An acceptor in a spherical valence band in an exchange field

The Luttinger parameters are γ₁ = 1 and γ₂ = γ₃ = 0.35. With spin-3/2 matrices J, in effective atomic units, H = 0.9375p² − 0.35(p·J)² − 0.05J_z − 1/r. Enclose E, the lowest level with F_z = L_z + J_z = 3/2 and odd parity, in the 3D continuum.

Bounds are rounded outwards (lower ones down, upper ones up). Gaps and percentages come from the printed numbers.

The bands' inverse masses are 0.3 and 1.7. At p = 0 the states J_z = 3/2, 1/2, −1/2, −3/2 have energies −0.075, −0.025, 0.025 and 0.075, so the lowest edge is E₀ = −0.075. The kinetic energy is ½p·Gp for a 12×12 matrix G, whose symmetric choice has eigenvalues −0.4 (×4), 1.35 (×6) and 2.75 (×2). The momenta commute, so 0.7iε_abc J_c can be added to G_ab for free, which makes them 0.3 (×10) and 4.5 (×2).

The kinetic energy is at least 0.15p², and the sector's lowest Coulomb level has n = 2, so E ≥ −1/(2·0.3·2²) − 0.075 ≥ −0.4917. From above, the trial function r e^(−λr) with nℓ, m, spin = 2p, 0, 3/2 has ⟨H⟩ = 0.36λ² − 0.5λ − 0.075, and λ = 0.69 gives E ≤ −0.2486.

To prove E ≥ ε, show that H − ε has no negative eigenvalue. For a share t of the kinetic energy, write H − ε = [t(p² + λ²)/2 − 1/r] + W. The bracket is diagonal in the Sturmians, which are Coulomb functions with the common exponent λ and ⟨1/r⟩ = 1. Its entries are tλn − 1, with n = radial nodes + ℓ + 1, so only the first few are negative. W is a sum of squares ‖Xψ‖². Projecting each Xψ on a few Sturmians can only lower it, and leaves a finite matrix (Bazley–Fox).

Now every square is projected on n ≤ N + 1 and ℓ ≤ max ℓ + 1. The upper bound is Rayleigh–Ritz's on n ≤ N, with its own λ, and both are checked in interval arithmetic.
N | max ℓ | functions | λ | t | lower | upper | gap/binding | seconds, given λ
2 | 1 | 2 | 1.6 | 0.29 | −0.447 | −0.340 | 0.30 | 0.09
3 | 2 | 4 | 1.5 | 0.298 | −0.4382 | −0.341 | 0.27 | 0.09
4 | 3 | 10 | 1.5 | 0.298 | −0.43680 | −0.4299 | 0.019 | 0.1
6 | 5 | 26 | 1.5 | 0.298 | −0.43634 | −0.43586 | 0.0013 | 0.1
8 | 6 | 46 | 1.5 | 0.298 | −0.436245 | −0.436139 | 2.9e-4 | 0.1
11 | 7 | 92 | 1.5 | 0.298 | −0.436213 | −0.436186 | 7.5e-5 | 0.2
15 | 8 | 148 | 1.5 | 0.298 | −0.4362037 | −0.4361990 | 1.3e-5 | 0.2
21 | 9 | 280 | 1.5 | 0.298 | −0.43620112 | −0.43620027 | 2.4e-6 | 0.5
29 | 11 | 496 | 1.5 | 0.298 | −0.43620055 | −0.43620036 | 5.3e-7 | 1
The binding energy obeys 0.36120036 ≤ E₀ − E ≤ 0.36120055, and relative gaps use its lower end. The earlier lower bound falls short of the best upper one by 15% (heaviest mass).

At N = 15 and ε = −0.4362037, W = ½p·(G − 0.298)p + diag(0.0259537, 0.0759537, 0.1259537, 0.1759537).

Keeping only the lowest angular momenta, at N = 15 and the same λ, with t searched afresh:
max ℓ | its weight in ψ at N = 29 (uncertified) | lower | upper
1 | 0.94184 | −0.445 | −0.341
3 | 0.05815 | −0.4362044 | −0.4361932
5 | 5.2e-6 | −0.4362037 | −0.4361990

The best Ritz function's moments (uncertified), with the first trial's in brackets, are ⟨1/r⟩ ≈ 0.761 (0.345), ⟨r⟩ ≈ 1.67 (3.62), ⟨p²⟩ ≈ 2.48 (0.476), ⟨J_z⟩ ≈ 1.11 (1.50) and ⟨J_z²⟩ ≈ 1.62 (2.25).

Other levels, bounded the same way:
sector | level | lower | upper | level − E ≥ | ≤
F_z = 3/2, even | 1 | −0.99072 | −0.99063 | −0.55452 | −0.55442
F_z = 1/2, even | 1 | −0.94975 | −0.94962 | −0.51355 | −0.51341
F_z = 1/2, odd | 1 | −0.40664 | −0.40662 | 0.02956 | 0.02959

The sector's lowest level of H + gJ_z is concave in g, and its slope is the mean ⟨J_z⟩. So the chords between lower bounds at ±g and E ≤ −0.43620036 enclose that mean.
g | lower at g | lower at −g | mean ≥ | ≤
0.01 | −0.42518008 | −0.44743402 | 1.102 | 1.124
0.002 | −0.43397886 | −0.43843081 | 1.1107 | 1.1153
0.0002 | −0.43597800 | −0.43642325 | 1.1118 | 1.1145